Ground-state positivity for the XY model in a field on an open chain of three sites

Each site has a spin ½ with Pauli matrices X, Y, Z, and a string is a product of these. Without a trial state, bound ⟨O⟩ from below in every ground state, for
  (a) H = 2X₁X₂ + 2X₂X₃ − 3Y₁Y₂ − 3Y₂Y₃ − 2Z₁ − 2Z₂ − 2Z₃
    O = Y₂Y₃
  (b) H = X₁X₂ + X₂X₃ + 3Y₁Y₂ + 3Y₂Y₃ − 5X₁ − 5X₂ − 5X₃
    O = X₃

Lower bounds are rounded down. Percentages come from the rounded numbers as printed.

(a) No operator A can lower a ground state's energy E₀, so ⟨A†[H, A]⟩ = ⟨A†(H − E₀)A⟩ ≥ 0. Write Re for the Hermitian part. A commutator with H has mean 0 in any eigenstate. Take
  A₁ = 6X₂Y₃ + 6X₁Y₂ − 5Y₂X₃ − 7Y₁X₂
    [H, A₁] = −2iZ₂ + 4iX₁Z₂X₃ + 8iZ₁ − 6iZ₃ − 6iY₁Z₂Y₃ + 4iY₁Y₂ − 4iX₁X₂ − 4iY₂Y₃ + 4iX₂X₃
    Re(A₁†[H, A₁]) = 88X₁X₂ + 60Y₂Y₃ + 2X₂X₃ + 26Y₁Y₂ + 4Z₁ − 52Y₁Z₂Y₃ + 8Z₂ + 4Z₃ + 44X₁Z₂X₃
  A₂ = 6X₃ − 5iY₂Z₃ + 5iY₃
    [H, A₂] = 20X₁Z₂Z₃ + 36iY₂Z₃ − 50X₃ − 24iY₃
    Re(A₂†[H, A₂]) = −600 − 100X₁X₂ + 466Y₂Y₃ + 394Z₃ + 100X₁Z₂X₃
  A₃ = 6Y₂X₃ − 5iX₁X₂Z₃ − 5X₂Y₃ − 5iY₁Y₂Z₃ + iZ₂Z₃
    [H, A₃] = 24iX₁Z₂X₃ + 16iZ₃ − 20X₁Y₃ + 4X₁Y₂Z₃ − 6iZ₂ − 30iY₁Z₂Y₃ − 4iY₂Y₃ − 30Y₁X₃ + 6Y₁X₂Z₃ + 4iX₂X₃
    Re(A₃†[H, A₃]) = −128X₁X₂ + 152Y₂Y₃ + 170X₂X₃ − 2Z₃ − 104Y₁Y₂ − 86Y₁Z₂Y₃ + 30Z₂ − 10Z₁ + 60X₁Z₂X₃
  i[H, X₁Z₂Y₃]/2 = 2Y₂Y₃ + 3X₁X₂ + 2Y₁Z₂Y₃ − 2X₁Z₂X₃, whose mean is 0
  i[H, X₂Y₃]/2 = −2Z₃ − 3Y₁Z₂Y₃ − 3Z₂ + 2Y₂Y₃ − 2X₂X₃, whose mean is 0
  i[H, Y₂X₃]/2 = −2X₁Z₂X₃ − 2Z₂ − 3Z₃ − 2X₂X₃ + 2Y₂Y₃, whose mean is 0
Let W = 4Re(A₁†[H, A₁]) + Re(A₂†[H, A₂]) + Re(A₃†[H, A₃]) − 42(i[H, X₁Z₂Y₃]/2) − 126(i[H, X₂Y₃]/2) + 219(i[H, Y₂X₃]/2), and compare it with O term by term:
operator | coefficient in W | in 960·O
Y₂Y₃ | 4·60 + 466 + 152 − 42·2 − 126·2 + 219·2 = 960 | 960
X₁X₂ | 4·88 − 100 − 128 − 42·3 = −2 | 0
X₂X₃ | 4·2 + 170 − 126·(−2) + 219·(−2) = −8 | 0
Y₁Y₂ | 4·26 − 104 = 0 | 0
Z₁ | 4·4 − 10 = 6 | 0
Y₁Z₂Y₃ | 4·(−52) − 86 − 42·2 − 126·(−3) = 0 | 0
Z₂ | 4·8 + 30 − 126·(−3) + 219·(−2) = 2 | 0
Z₃ | 4·4 + 394 − 2 − 126·(−2) + 219·(−3) = 3 | 0
X₁Z₂X₃ | 4·44 + 100 + 60 − 42·(−2) + 219·(−2) = −18 | 0
1 | −600 | 0
So 960·O = W + 600 + 2X₁X₂ + 8X₂X₃ − 6Z₁ − 2Z₂ − 3Z₃ + 18X₁Z₂X₃. As ⟨W⟩ ≥ 0 and no string's mean exceeds 1 in size, ⟨O⟩ ≥ (600 − 2 − 8 − 6 − 2 − 3 − 18)/960 = 187/320 ≥ 0.5843.

Numerically (uncertified) the mean is 0.659, of which the bound proves 89%.

(b) Squares have nonnegative means in any state. Take
  A₁ = 9Y₃ + 8iZ₃
    [H, A₁] = 18iX₂Z₃ + 16X₂Y₃ − 48Y₂X₃ − 90iZ₃ − 80Y₃
    Re(A₁†[H, A₁]) = −1440 − 290X₂X₃ + 288X₂ − 384Y₂Y₃ + 1450X₃
  A₂ = 5 − 4X₃ + X₂X₃ + 3Y₂Y₃ − X₂
    A₂² = 52 − 42X₃ + 18X₂X₃ + 30Y₂Y₃ − 18X₂ − 6Z₂Z₃
  i[H, Y₂Z₃]/2 = −X₁Z₂Z₃ − 3X₃ + 5Z₂Z₃ − 5Y₂Y₃, whose mean is 0
Let W = Re(A₁†[H, A₁]) + 16A₂² + 19(i[H, Y₂Z₃]/2):
operator | in W | in 721·O
X₃ | 1450 + 16·(−42) + 19·(−3) = 721 | 721
X₂X₃ | −290 + 16·18 = −2 | 0
X₂ | 288 + 16·(−18) = 0 | 0
Y₂Y₃ | −384 + 16·30 + 19·(−5) = 1 | 0
Z₂Z₃ | 16·(−6) + 19·5 = −1 | 0
X₁Z₂Z₃ | 19·(−1) = −19 | 0
1 | −1440 + 16·52 = −608 | 0
So 721·O = W + 608 + 2X₂X₃ − Y₂Y₃ + Z₂Z₃ + 19X₁Z₂Z₃. Thus ⟨O⟩ ≥ (608 − 2 − 1 − 1 − 19)/721 = 585/721 ≥ 0.8113.

Numerically the mean is 0.941, of which the bound proves 86%.